Counting the bound states of the well e^(−2r) (1 + e^(−r))²

In the continuum in three dimensions, H = −∇² + V(r) (ħ = 1, mass ½), with V(r) = −300e^(−2r) (1 + e^(−r))². For E = 0, −100 and −300, limit the number N(ℓ) of levels below E with angular momentum ℓ, and the total Σ(2ℓ + 1)N(ℓ).

Limits and their constants are rounded outwards to the digits shown (lower ones down, upper ones up), before being turned into whole counts. The tables' limits and the percentages come from the printed numbers.

In t = ln r, N(ℓ) counts the levels of −d²/dt² − q below −λ², where λ = ℓ + ½ and q = r²(E − V). At E = 0, q = 300r²(1 + 2e^(−r) + e^(−2r))e^(−2r), which peaks at r ≈ 0.76. As q ≤ 81.64 ≤ 9.5², only ℓ ≤ 8 can count (Hardy). Each nodal interval needs its own share of ∫q₊^p dt, where q₊ = max(q, 0) (Bargmann for p = 1, otherwise Glaser–Martin–Grosse–Thirring):
∫q₊ dt = 1925/12 ≈ 160.42, times 1/2, gives N ≤ 80.21/λ
∫q₊² dt = 2795712443/307328 ≈ 9096.8, times 3/16, gives N ≤ 1706/λ³
∫q₊⁴ dt ≈ 4.2476×10⁷, times 945/8192, gives N ≤ 4900000/λ⁷
∫√q₊ dt ≈ 25.9808, times 2/π, gives N ≤ 16.54, as V is monotonic (Calogero–Cohn)
Solvable wells in t, with y ∝ r^b, give both limits. Pöschl and Teller's c + Ay/(1 + y)² has ⌈(√(A + b²/4) − 2√(λ² − c))/b − ½⌉ levels. A negative count means none. Interval arithmetic proves:
(a) Aimed at ℓ = 6, y = (r/0.71)^(5/4) allows q ≥ −81.47 + 640y/(1 + y)², so N ≥ ⌈19.744 − 8√(λ² + 81.47)/5⌉.
(b) Aimed at ℓ = 0, y = (r/0.62)² allows q ≥ −5.78 + 316y/(1 + y)², so N ≥ ⌈8.402 − √(λ² + 5.78)⌉.
(c) Aimed at ℓ = 6, y = (r/0.73)² allows q ≤ 7.94 + 300y/(1 + y)², so N ≤ ⌈8.175 − √(λ² − 7.94)⌉ for λ² > 7.94.
(d) Aimed at ℓ = 0, y = (r/0.6)² allows q ≤ 440y/(1 + y)², so N ≤ ⌈10.000 − λ⌉.
The table has the three integral limits that depend on λ, which are to be rounded down, and the lettered ones, which are to be rounded up. Then come the range that all the limits prove, Calogero and Cohn's included, and the true N from a validated node count.
ℓ | p=1 | p=2 | p=4 | (a) | (b) | (c) | (d) | proved | N
0 | 160.5 | 13700 | 628000000 | 5.28 | 5.94 | none | 9.50 | 6–10 | 8
1 | 53.5 | 506 | 287000 | 5.10 | 5.56 | none | 8.50 | 6–9 | 7
2 | 32.1 | 110 | 8030 | 4.75 | 4.93 | none | 7.50 | 5–8 | 6
3 | 22.92 | 39.8 | 762 | 4.25 | 4.15 | 6.10 | 6.50 | 5–7 | 6
4 | 17.9 | 18.8 | 132 | 3.60 | 3.30 | 4.67 | 5.50 | 4–5 | 5
5 | 14.6 | 10.3 | 32.2 | 2.83 | 2.39 | 3.46 | 4.50 | 3–4 | 4
6 | 12.4 | 6.22 | 9.996 | 1.94 | 1.47 | 2.32 | 3.50 | 2–3 | 3
7 | 10.7 | 4.05 | 3.68 | 0.96 | 0.52 | 1.23 | 2.50 | 1–2 | 2
8 | 9.44 | 2.78 | 1.53 | −0.10 | −0.44 | 0.16 | 1.50 | 0–1 | 1
The total, 276, is bracketed by 6 + 18 + 25 + 35 + 36 + 33 + 26 + 15 = 194 and 10 + 27 + 40 + 49 + 45 + 44 + 39 + 30 + 17 = 301. For ℓ ≤ 8, Bargmann alone allows 1399, and all the integrals 650. Numerically, as λ rises from ½, N drops at λ ≈ 1.181, 2.406, 3.540, 4.615, 5.648, 6.648, 7.622 and 8.575. These have Σλ ≈ 40.235 and Σλ³ ≈ 1705.5, which are 50% and 99.97% of their Lieb–Thirring limits, 80.21 and 1706.

At E = −100, q = 100r²(−1 + 3e^(−2r) + 6e^(−3r) + 3e^(−4r)), which peaks at r ≈ 0.48 and vanishes at 0.893. As q ≤ 46.32 ≤ 7.5², only ℓ ≤ 6 can count. The integrals are about 66.276, 2141.85, 3237500 and 14.314, so N ≤ 33.14/λ, 401.6/λ³, 373500/λ⁷ and 9.12.
Morse's c + A(2y − y²) has ⌈(√A − √(λ² − c))/|b| − ½⌉ levels.
(a) Aimed at ℓ = 4, y = r/0.48 allows q ≥ −22.66 + 68(2y − y²), so N ≥ ⌈7.746 − √(λ² + 22.66)⌉.
(b) Aimed at ℓ = 0, y = (r/0.51)^(3/2) allows q ≥ −0.42 + 45(2y − y²), so N ≥ ⌈3.972 − 2√(λ² + 0.42)/3⌉.
(c) Aimed at ℓ = 4, y = (r/0.44)³ allows q ≤ 10.4 + 156y/(1 + y)², so N ≤ ⌈3.694 − 2√(λ² − 10.4)/3⌉ for λ² > 10.4.
(d) Aimed at ℓ = 0, y = (r/0.43)² allows q ≤ 0.01 + 192y/(1 + y)², so N ≤ ⌈6.447 − √(λ² − 0.01)⌉.
ℓ | p=1 | p=2 | p=4 | (a) | (b) | (c) | (d) | proved | N
0 | 66.3 | 3220 | 47900000 | 2.95 | 3.42 | none | 5.96 | 4–6 | 4
1 | 22.1 | 119 | 21900 | 2.75 | 2.88 | none | 4.96 | 3–5 | 4
2 | 13.3 | 25.8 | 612 | 2.36 | 2.25 | none | 3.95 | 3–4 | 3
3 | 9.47 | 9.37 | 58.1 | 1.83 | 1.59 | 2.79 | 2.95 | 2–3 | 2
4 | 7.37 | 4.41 | 9.996 | 1.19 | 0.94 | 1.61 | 1.95 | 2 | 2
5 | 6.03 | 2.42 | 2.46 | 0.47 | 0.27 | 0.73 | 0.95 | 1 | 1
6 | 5.10 | 1.47 | 0.77 | −0.32 | −0.39 | −0.06 | −0.05 | 0 | 0
The total, 74, is bracketed by 4 + 9 + 15 + 14 + 18 + 11 = 71 and 6 + 15 + 20 + 21 + 18 + 11 = 91.

At E = −300, q = 300r²(−1 + e^(−2r) + 2e^(−3r) + e^(−4r)), which peaks at r ≈ 0.29 and vanishes at 0.481. As q ≤ 17.95 ≤ 4.5², only ℓ ≤ 3 can count. The integrals are about 23.005, 283.81, 63817 and 8.1496, so N ≤ 11.51/λ, 53.22/λ³, 7362/λ⁷ and 5.19.
(a) Aimed at ℓ = 2, y = (r/0.29)^(5/4) allows q ≥ −5.25 + 23(2y − y²), so N ≥ ⌈3.336 − 4√(λ² + 5.25)/5⌉.
(b) Aimed at ℓ = 0, y = (r/0.29)^(3/2) allows q ≥ −0.72 + 18(2y − y²), so N ≥ ⌈2.328 − 2√(λ² + 0.72)/3⌉.
(c) Aimed at ℓ = 2, y = (r/0.26)³ allows q ≤ 2.45 + 68y/(1 + y)², so N ≤ ⌈2.294 − 2√(λ² − 2.45)/3⌉ for λ² > 2.45.
(d) Aimed at ℓ = 0, y = (r/0.23)^(5/2) allows q ≤ 0.22 + 84y/(1 + y)², so N ≤ ⌈3.200 − 4√(λ² − 0.22)/5⌉.
ℓ | p=1 | p=2 | p=4 | (a) | (b) | (c) | (d) | proved | N
0 | 23.1 | 426 | 943000 | 1.45 | 1.67 | none | 3.07 | 2–4 | 2
1 | 7.68 | 15.8 | 431 | 1.14 | 1.17 | none | 2.07 | 2–3 | 2
2 | 4.61 | 3.41 | 12.1 | 0.62 | 0.56 | 0.995 | 1.24 | 1 | 1
3 | 3.29 | 1.25 | 1.15 | −0.02 | −0.08 | 0.21 | 0.43 | 0–1 | 1
The total, 20, is bracketed by 2 + 6 + 5 = 13 and 4 + 9 + 5 + 7 = 25.